Weighted clusters for the transverse-field Ising antiferromagnet on the ruby lattice with centred triangles, J = (1, 1, 1), h = 1.2

Spins 1/2 with Pauli matrices X, Y, Z sit on the infinite ruby lattice with centred triangles. Its 2D cell has eight sites (A1 to A6, B1, B2), and A6(0,1) is A6 shifted by (0,1) cells. Each cell's 18 bonds form three symmetry classes:
class 1, J₁ = 1: A1–A2, A1–A5, A2–A5, A3–A4, A3–A6, A4–A6 (making triangles)
class 2, J₂ = 1: A1–A3, A1–A6(0,1), A2–A3(1,0), A2–A4(0,1), A4–A5, A5–A6(1,0) (making hexagons)
class 3, J₃ = 1: A1–B2, A2–B2, A3–B1, A4–B1, A5–B2, A6–B1 (spokes, making three-arm stars)
H = Σ J ZᵢZⱼ − h Σ Xᵢ counts each bond once, with h = 1.2. Bound the ground-state energy per site, e.

Bounds are rounded outwards (lower ones down, upper ones up). Unless stated otherwise, gaps and percentages come from the printed numbers.

Let z₁, z₂, z₃ be the means of ⟨ZZ⟩ over each class and x(A), x(B) those of ⟨X⟩ over each letter's sites. Then e = 0.75 z₁ + 0.75 z₂ + 0.75 z₃ − 0.9 x(A) − 0.3 x(B). A site's X term anticommutes with its half of its bonds, of norm 2.5 at an A site and 1.5 at a B site. Their squares add, so e ≥ −(3/4)√(1.2² + 2.5²) − (1/4)√(1.2² + 1.5²) ≥ −2.5601.

Any state bounds e from above. These repeat a unit along the given cell vectors, perhaps with commuting or disjoint gates on top, so that interval arithmetic can evaluate them on the infinite lattice.
optimized unit | repeated by | e ≤
24 unentangled spins | (1,1) (1,−2) | −1.5796
16 spins with 36 commuting gates exp(−iθSᶻSᶻ), one a bond, in local axes | (1,0) (1,−2) | −1.5986
one 16-site and one 8-site cluster | (1,1) (1,−2) | −1.5996
one 16-site and one 8-site cluster joined by four 4-site and two 3-site gates | (1,1) (1,−2) | −1.6043

For Anderson's cluster bound, spread one cell's total couplings, 6 for z₁, 6 for z₂, 6 for z₃, −7.2 for x(A) and −2.4 for x(B), over the matching terms in a cluster, to make an operator W. Averaged over its symmetry copies, ⟨W⟩ = 8e in the ground state, so e ≥ λ/8 for its lowest eigenvalue λ. The weights can be tuned, and other terms added with weights that cancel over equivalent places, since neither changes that average. These are five of 38 clusters tried with tuned weights, each the best trade-off of bound and simplicity in its size range, except IV, picked as a weaker contrast:
I, A1 with three of its five neighbours and three further sites: A1, B2, A2, A5, A3(1,0), A6(1,0), A4(1,0)
II, a triangle with its five neighbours and one further site: A1, A5, B2, A2, A3, A4, A6, A6(1,0), A6(0,1)
III, B1 with its three neighbours and six further sites: B1, A3, A4, A6, A1, A5, A1(0,−1), A2(−1,0), A2(0,−1), A5(−1,0)
IV, a class-3 bond with its four neighbours and five further sites: A1, B2, A2, A5, A3(1,0), A6(1,0), A4(1,0), A3, A6(0,1), A6, A3(0,1)
V, a square with its eight neighbours: A1, A3, A4, A5, B1, B2, A2, A6, A2(−1,0), A2(0,−1), A6(1,0), A6(0,1)

The table has certified lower bounds on e, with the number of free weights in brackets. The gap is from a row's best bound to the best trial state's energy, relative to that energy's magnitude, 1.6043.
cluster | sites | bonds by class | equal weights | tuned weights | added pair terms | added three-site terms | gap | seconds
I | 7 | 6+2+3 | −1.8009 | −1.7044 (7) | −1.6950 (18) | −1.6948 (65) | 5.6% | 0.6
II | 9 | 6+4+3 | −1.7526 | −1.6572 (9) | −1.6478 (31) | −1.6463 (131) | 2.6% | 22
III | 10 | 6+6+3 | −1.7485 | −1.6492 (2) | −1.6478 (4) | −1.6464 (11) | 2.6% | 1
IV | 11 | 8+4+3 | −1.8339 | −1.6647 (11) | −1.6445 (56) | not run | 2.5% | 6
V | 12 | 6+6+6 | −1.7185 | −1.6374 (5) | −1.6296 (20) | not run | 1.6% | 3
On V, tuned weights close 71% of the gap from −1.7185 and added pair terms 6.8%.

Number the sites of V from 1 to 12. Each row's terms share its weight evenly.
for | terms | equal weight | mean in a ground state of that W | tuned weight
z₁ | 1–4, 2–3 | 2 | −0.786 | 2.3
z₁ | 1–7, 2–8, 3–8, 4–7 | 4 | −0.057 | 3.7
z₂ | 1–2, 3–4 | 2 | −0.853 | 3.2
z₂ | 1–12, 2–9, 3–10, 4–11 | 4 | −0.738 | 2.8
z₃ | 1–6, 2–5, 3–5, 4–6 | 4 | −0.045 | 4.3
z₃ | 5–8, 6–7 | 2 | −0.390 | 1.7
x(A) | 1, 2, 3, 4 | −2.88 | 0.364 | −6.2
x(A) | 7, 8 | −1.44 | 0.884 | −0.1
x(A) | 9, 10, 11, 12 | −2.88 | 0.649 | −0.9
x(B) | 5, 6 | −2.4 | 0.892 | −2.4
Equal weights let z₁ be −0.786 on 1–4 but −0.057 on the equivalent 1–7. Tuning gives these two terms the weights 1.2 and 0.93, and both means become −0.282 in a mixture of the tuned W's lowest states. With these rounded weights, interval Cholesky factorization proves W ≥ −13.0992, so e ≥ −1.6374.

That optimum still tells apart operators that the lattice makes equivalent. Added terms equalize the sets (a), (b) and (c) in turn, each the best of up to four tried, using three of the 15 further free weights.
set | added terms | mean just before its turn | weight
(a) | X₁X₆, X₂X₅, X₃X₅, X₄X₆ | 0.544 | −0.6
(a) | X₆X₇, X₅X₈ | 0.626 | 0.6
(b) | Y₁Y₆, Y₂Y₅, Y₃Y₅, Y₄Y₆ | 0.162 | −0.3
(b) | Y₆Y₇, Y₅Y₈ | 0.200 | 0.3
(c) | Y₁Y₃, Y₂Y₄ | −0.015 | 0.1
(c) | Y₇Y₁₁, Y₇Y₁₂, Y₈Y₉, Y₈Y₁₀ | −0.070 | −0.1
The ten earlier weights are now 2.1, 3.9, 3.2, 2.8, 4, 2, −5.4, −1, −0.8, −2.4. With this rounding, W ≥ −13.0519, so e ≥ −1.6315, a gain of 0.0059. With unrounded weights, the three steps bring 82.4%, 11.2% and 6.4% of the gain. The table's −1.6296 comes from a separate certificate, with all 20 free weights tuned to seven decimals.

The best lower bound is the table's entry for V with added pair terms, whose certificate isn't printed. So −1.6296 ≤ e ≤ −1.6043, which is 0.0247 to 0.0500 below the unentangled state's −1.5796. Diagonalizing 16 sites with periods (1,0) (1,−2) gives an uncertified −1.6023, which the upper bound rules out for the infinite lattice.
uncertified mean | optimum of cluster V | best trial state | difference × coefficient in e
z₁ | −0.2812 | −0.2842 | −0.0023
z₂ | −0.6972 | −0.7383 | −0.0308
z₃ | −0.1583 | −0.1690 | −0.0080
x(A) | 0.5664 | 0.5019 | 0.0581
x(B) | 0.8908 | 0.8634 | 0.0082
The last column adds up to 0.0252, which differs from cluster V's gap of 0.0253 owing to rounding.

Retuning cluster III, without added terms, at other values of h gives these bounds, beside some of its uncertified means:
h | e ≥ | x(A) | x(B)
0.45 | −1.3024 | 0.17 | 0.44
0.7 | −1.3814 | 0.31 | 0.65
0.95 | −1.4985 | 0.45 | 0.80
1.45 | −1.8256 | 0.69 | 0.92
1.7 | −2.0205 | 0.77 | 0.94
2.2 | −2.4463 | 0.86 | 0.96
Used as a trial state at another h, the original ground state has energy e + (−0.75 x(A) − 0.25 x(B))(h − 1.2), which can't be below that row's bound. Since e ≤ −1.6043, h = 1.7 gives 0.75 x(A) + 0.25 x(B) ≤ (−2.0205 + 1.6043)/(−0.5) ≤ 0.833 and h = 0.7 gives 0.75 x(A) + 0.25 x(B) ≥ (−1.3814 + 1.6043)/0.5 ≥ 0.445.